Borromean windows of AAABB and its parts, in exponential wells

Particles move in the three-dimensional continuum at zero total momentum, with H = Σkᵢpᵢ² + gΣxᵢⱼ v(rᵢⱼ), p = −i∇ and v(r) = −exp(−r). Here k = ħ²/2m is 1/4 for A and 1 for B, and x is 0.2 for AA, 1 for AB and 1.6 for BB. Like particles are bosons. For AAA, AAB, ABB, AAAB, AABB and AAABB, numbered as written, bound the critical g above which H has negative spectrum. Which can be bound while none of their parts is?

Bounds are rounded outwards (lower ones down, upper ones up), which can only narrow a proved window. The table's ratios come from the printed bounds, and are also rounded outwards.

Counting nodes at zero energy shows that p² + gv first binds at g₀ ∈ [1.4457, 1.4458]. So a pair binds at g₀(kᵢ + kⱼ)/x, which is in [3.614, 3.615] for AA, [1.807, 1.808] for AB and [1.807, 1.808] for BB.
If the kinetic energy T is at least Σaᵢⱼpᵢⱼ², with each pᵢⱼ conjugate to rᵢⱼ, then H ≥ 0 for g ≤ g₀ min(a/x). The naive shares (kᵢ + kⱼ)/(number of bodies − 1) drop each pair's overall motion, and Hall and Post's (kᵢ + kⱼ)(mᵢ + mⱼ)/Σm do not. Better still, take a simplex with squared edges Dᵢⱼ, put (Dⱼₗ − Dᵢₗ)/2Dᵢⱼ of each spectator's pₗ into pᵢⱼ, match T whenever pᵢ = −pⱼ and the rest vanish, and tune D until a is nearly proportional to x. Shares and their equations are exact rationals, used unrounded, and decimals of a/x are rounded down. In the other direction, a trial state has negative energy above g = ⟨T⟩/⟨−Σxv⟩.

AAA. For AA, the naive a/x = 5/4 gives 1.807, and Hall and Post's 5/3 gives 2.409. A Gaussian with ⟨r²⟩ ≈ 15.1 has ⟨T⟩ ≤ 0.1494 and ⟨Σxv⟩ ≤ −0.04100, so its energy is negative from g = 3.644.

AAB. For AA and AB, the naive a/x = (5/4, 5/8) gives 0.903, and Hall and Post's (20/9, 25/36) gives 1.003. Edges D₁₂ = 21 and D₁₃ = 25 give p₁₂ = (p₁ − p₂)/2 and p₁₃ = (p₁ − p₃)/2 + (2/25)p₂. Matching needs
a₁₂ + 0.3528 a₁₃ = 0.5
(1/4) a₁₂ + 1.3364 a₁₃ = 1.25
so T ≈ 0.1820 p₁₂² + 0.9013 (p₁₃² + p₂₃²). Now a/x ≥ (0.9101, 0.9012), and nothing binds up to 1.302. A Gaussian with ⟨r²⟩ ≈ (13.0, 15.3) has ⟨T⟩ ≤ 0.2961 and ⟨Σxv⟩ ≤ −0.1500, so its energy is negative from g = 1.974.

ABB. For AB and BB, the naive a/x = (5/8, 5/8) gives 0.903, and Hall and Post's (25/24, 5/12) gives only 0.602. Edges D₁₂ = 17 and D₂₃ = 22 give p₁₂ = (p₁ − p₂)/2 + (5/34)p₃ and p₂₃ = (p₂ − p₃)/2. Matching needs
(325/289) a₁₂ + (1/4) a₂₃ = 5/4
(242/289) a₁₂ + a₂₃ = 2
so T = (867/1058) (p₁₂² + p₁₃²) + (695/529) p₂₃². Now a/x ≥ (0.8194, 0.8211), and nothing binds up to 1.184. A Gaussian with ⟨r²⟩ ≈ (13.8, 17.4) has ⟨T⟩ ≤ 0.4377 and ⟨Σxv⟩ ≤ −0.2437, so its energy is negative from g = 1.797.

AAAB. For AA and AB, the naive a/x = (5/6, 5/12) gives 0.602, and Hall and Post's (20/13, 0.4807) gives 0.694. Edges D₁₂ = 15 and D₁₄ = 17 give p₁₂ = (p₁ − p₂)/2 and p₁₄ = (p₁ − p₄)/2 + (1/17)(p₂ + p₃). Matching needs
(3/2) a₁₂ + 0.3893 a₁₄ ≈ 0.5
(1/2) a₁₂ + 1.6246 a₁₄ ≈ 1.25
so T ≈ 0.1453 (p₁₂² + p₁₃² + p₂₃²) + 0.7247 (p₁₄² + p₂₄² + p₃₄²). Now a/x ≥ (0.7262, 0.7247), and nothing binds up to 1.047. A Gaussian with ⟨r²⟩ ≈ (13.7, 15.4) has ⟨T⟩ ≤ 0.3894 and ⟨Σxv⟩ ≤ −0.2456, so its energy is negative from g = 1.586.

AABB. For AA, AB and BB, the naive a/x = (5/6, 5/12, 5/12) gives 0.602, and Hall and Post's (2, 5/8, 1/4) gives only 0.361. Edges D₁₂ = 56, D₁₃ = 73 and D₃₄ = 91 give p₁₂ = (p₁ − p₂)/2, p₁₃ = (p₁ − p₃)/2 + (17/146)p₂ + (9/73)p₄ and p₃₄ = (p₃ − p₄)/2. Matching needs
a₁₂ + 0.5885 a₁₃ ≈ 0.5
(1/4) a₁₂ + 1.5220 a₁₃ + (1/4) a₃₄ ≈ 1.25
1.5540 a₁₃ + a₃₄ ≈ 2
so T ≈ 0.1271 p₁₂² + 0.6337 (p₁₃² + p₁₄² + p₂₃² + p₂₄²) + 1.015 p₃₄². Now a/x ≥ (0.6355, 0.6336, 0.6345), and nothing binds up to 0.915. A Gaussian with ⟨r²⟩ ≈ (11.3, 14.5, 17.8) has ⟨T⟩ ≤ 0.5458 and ⟨Σxv⟩ ≤ −0.3933, so its energy is negative from g = 1.388.

AAABB. For AA, AB and BB, the naive a/x = (5/8, 5/16, 5/16) gives 0.451, and Hall and Post's (10/7, 0.4464, 5/28) gives only 0.258. Edges D₁₂ = 57, D₁₄ = 71 and D₄₅ = 86 give p₁₂ = (p₁ − p₂)/2, p₁₄ = (p₁ − p₄)/2 + (7/71)(p₂ + p₃) + (15/142)p₅ and p₄₅ = (p₄ − p₅)/2. Matching needs
(3/2) a₁₂ + 0.6445 a₁₄ ≈ 0.5
(1/2) a₁₂ + 1.8722 a₁₄ + (1/4) a₄₅ ≈ 1.25
2.2008 a₁₄ + a₄₅ ≈ 2
so T ≈ 0.1070 (p₁₂² + p₁₃² + p₂₃²) + 0.5268 (p₁₄² + p₁₅² + p₂₄² + p₂₅² + p₃₄² + p₃₅²) + 0.8405 p₄₅². Now a/x ≥ (0.5348, 0.5268, 0.5253), and nothing binds up to 0.759. A Gaussian with ⟨r²⟩ ≈ (12.2, 14.9, 17.8) has ⟨T⟩ ≤ 0.6427 and ⟨Σxv⟩ ≤ −0.5569, so its energy is negative from g = 1.155.

Sums of correlated Gaussians (their number and time in brackets) give upper bounds. The last column is the critical g relative to the g at which one of the cluster's pairs first binds, so it is at most 1.
cluster | critical g ≥ | ≤, small basis | ≤, large basis | ratio
AAA | 2.409 | 2.896 (8, 0.4 s) | 2.890 (32, 4.8 s) | [0.666, 0.800]
AAB | 1.302 | 1.563 (8, 0.2 s) | 1.554 (32, 2.3 s) | [0.720, 0.860]
ABB | 1.184 | 1.436 (8, 0.2 s) | 1.425 (32, 2.1 s) | [0.654, 0.789]
AAAB | 1.047 | 1.338 (6, 0.4 s) | 1.329 (28, 9.7 s) | [0.579, 0.736]
AABB | 0.915 | 1.176 (10, 0.8 s) | 1.171 (48, 18 s) | [0.506, 0.649]
AAABB | 0.759 | 1.011 (6, 1.9 s) | 1.005 (28, 37 s) | [0.419, 0.557]
AAA is bound with no bound part for 2.890 < g ≤ 3.614. AAB is bound with no bound part for 1.554 < g ≤ 1.807. ABB is bound with no bound part for 1.425 < g ≤ 1.807. AAAB has negative spectrum before any pair does, but AAB is only excluded up to 1.302, so which of them binds first is undecided. AABB is bound with no bound part for 1.171 < g ≤ 1.184. AAABB has negative spectrum before any pair does, but AABB is only excluded up to 0.915, so which of them binds first is undecided.